A donor in a prolate valley and a magnetic field

The masses along x, y and z are 1, 1 and 5. In effective atomic units H = ½(p_x + A_x)² + ½(p_y + A_y)² + 0.1p_z² − 1/r, with A = 1.5(−y, x, 0) for a field B = 3. Enclose E, the lowest level with L_z = m = 0 and odd parity under z → −z, in the 3D continuum.

Bounds are rounded outwards (lower ones down, upper ones up), and each ε up to which W ≥ 0 is proved is rounded down. Gaps and percentages come from the printed numbers.

Without the attraction the spectrum starts at E₀ = 1.5, the lowest Landau level.

Lowering every inverse mass to 0.2 and dropping the harmonic term leaves a Coulomb level with n = 2, so E ≥ −1/(2·0.2·2²) ≥ −0.6250. The kinetic energy contains 0.1(p_x² + p_y² + p_z²) and 0.4(p_x² + p_y²). Each can take part of the charge, as a Coulomb problem in 3 and 2 dimensions with n ≥ 2 and 1/2. Shares in the ratio 0.8 : 0.2 give E ≥ −1/2 ≥ −0.5000. From above, the trial function r e^(−λr) with nℓ = 2p has ⟨H⟩ = 0.26λ² − 0.5λ + 3.375/λ², and λ = 2.2 gives E ≤ 0.8558.

To prove E ≥ ε, show that H − ε has no negative eigenvalue. For a share t of the kinetic energy, write H − ε = [t(p² + λ²)/2 − 1/r] + W. The bracket is diagonal in the Sturmians, which are Coulomb functions with the common exponent λ and ⟨1/r⟩ = 1. Its entries are tλn − 1, with n = radial nodes + ℓ + 1, so only the first few are negative. W is a sum of squares ‖Xψ‖². Projecting each Xψ on a few Sturmians can only lower it, and leaves a finite matrix (Bazley–Fox).

Take t = 0.2, λ = 2.2 and ε = 0.7159, so that W = 0.4|p_x − ip_y − 1.5i(x − iy)|² + 0.225(x² + y²) + 0.0001 in this sector, where |X|² means X†X. Drop the last term, which is positive. Let c₁ to c₈ be ψ's coefficients on (nℓ) = 2p, 3p, 4p, 4f, 5p, 5f, 6p, 6f. The bracket is nonnegative on all others, and on these it gives
  −0.12c₁² + 0.32c₂² + 0.76c₃² + 0.76c₄² + 1.2c₅² + 1.2c₆² + 1.64c₇² + 1.64c₈².
Projected on n ≤ 4, the term in |p_x − ip_y − 1.5i(x − iy)|² adds
  0.08670(c₁ + 0.4172c₂ + 5.093c₃ − 0.3466c₄ − 5.418c₅ + 6.817c₆ + 1.063c₇ − 1.705c₈)²
  + 1.131(c₂ − 1.140c₃ + 1.574c₄ + 0.4310c₅ − 0.6553c₆ − 0.05471c₇ + 0.08773c₈)².
The term in x² + y² adds
  0.1268(c₁ − (3/2)c₂ + (3√10/10)c₃ − (2√10/5)c₄ − (√5/10)c₅ + (√5/5)c₆)²
  + 0.2219(c₂ − (3√10/5)c₃ + (8√10/35)c₄ + (3√5/5)c₅ − (22√5/35)c₆ − (2√35/35)c₇ + (6√10/35)c₈)².
The sum has the diagonal 0.0935, 1.97, 5.39, 3.89, 4.36, 6.18, 1.77, 1.97. Eliminating c₈ down to c₁ gives the pivots 1.97, 1.75, 5.16, 1.80, 3.43, 1.30, 0.713, 0.017. With no negative pivots, E ≥ 0.7159.

Now every square is projected on n ≤ N + 1 and ℓ ≤ max ℓ + 1. The upper bound is Rayleigh–Ritz's on n ≤ N, with its own λ, and both are checked in interval arithmetic.
N | max ℓ | functions | λ | t | lower | upper | gap/binding | seconds, given λ
2 | 1 | 1 | 3.5 | 0.1 | 0.722 | 0.856 | 0.18 | 0.09
3 | 2 | 2 | 3.5 | 0.098 | 0.7471 | 0.786 | 0.052 | 0.05
4 | 3 | 4 | 4.5 | 0.064 | 0.7542 | 0.7665 | 0.017 | 0.1
6 | 5 | 9 | 4.5 | 0.063 | 0.75634 | 0.75743 | 0.0015 | 0.1
8 | 7 | 16 | 5 | 0.053 | 0.756606 | 0.756741 | 1.8e-4 | 0.1
11 | 10 | 30 | 6 | 0.038 | 0.7566485 | 0.7566567 | 1.1e-5 | 0.1
15 | 14 | 56 | 6 | 0.038 | 0.75665235 | 0.75665334 | 1.3e-6 | 0.1
21 | 18 | 108 | 8 | 0.022 | 0.756653124 | 0.756653177 | 7.1e-8 | 0.2
The binding energy obeys 0.743346823 ≤ E₀ − E ≤ 0.743346876, and relative gaps use its lower end. The earlier lower bounds fall short of the best upper one by 186% (heaviest mass), 169% (split charge) and 5.5% (the worked projection).

At N = 11 and ε = 0.7566485, W = 0.481|p_x − ip_y − 1.5i(x − iy)|² + 0.04275(x² + y²) + 0.081p_z² + 0.0023515. Without the term in |p_x − ip_y − 1.5i(x − iy)|², the bound is 0.36; without x² + y², the bound is 0.731; without p_z², the bound is 0.22.

Keeping only the lowest angular momenta, at N = 11 and the same λ, with t searched afresh:
max ℓ | its weight in ψ at N = 21 (uncertified) | lower | upper
1 | 0.9941 | 0.745 | 0.769
3 | 0.0052 | 0.75602 | 0.7591
5 | 6.7e-4 | 0.756612 | 0.75678
7 | 1.6e-5 | 0.7566462 | 0.756667

At N = 11 and λ = 6, a small t leaves more Sturmians with tλn < 1, and a large t makes W ≥ 0 fail sooner:
t | 1/(tλ) | W ≥ 0 is proved up to ε = | lower
0.004 | 41.7 | 1.4220 | none found
0.009 | 18.5 | 1.3245 | none found
0.02 | 8.33 | 1.1100 | 0.7566474
0.038 | 4.39 | 0.7590 | 0.7566485
0.075 | 2.22 | 0.0375 | 0.037

The best Ritz function's moments (uncertified), with the first trial's in brackets, are ⟨1/r⟩ ≈ 1.07 (1.10), ⟨x² + y²⟩ ≈ 0.575 (0.620), ⟨z²⟩ ≈ 0.809 (0.930), ⟨p_x² + p_y²⟩ ≈ 1.76 (1.94) and ⟨p_z²⟩ ≈ 3.05 (2.90).

Other levels, bounded the same way:
sector | level | lower | upper | level − E ≥ | ≤
m = 0, even in z | 1 | −0.13583 | −0.13574 | −0.89249 | −0.89239
m = −1, even in z | 1 | 0.61505 | 0.61506 | −0.14161 | −0.14159
m = −1, odd in z | 1 | 0.96435 | 0.96438 | 0.20769 | 0.20773

The sector's lowest level of H + gp_z² is concave in g, and its slope is the mean ⟨p_z²⟩. So the chords between lower bounds at ±g and E ≤ 0.756653177 enclose that mean.
g | lower at g | lower at −g | mean ≥ | ≤
0.03 | 0.835368089 | 0.645971920 | 2.6 | 3.7
0.003 | 0.765650505 | 0.747350369 | 2.99 | 3.11
0.0003 | 0.757566302 | 0.755736894 | 3.043 | 3.055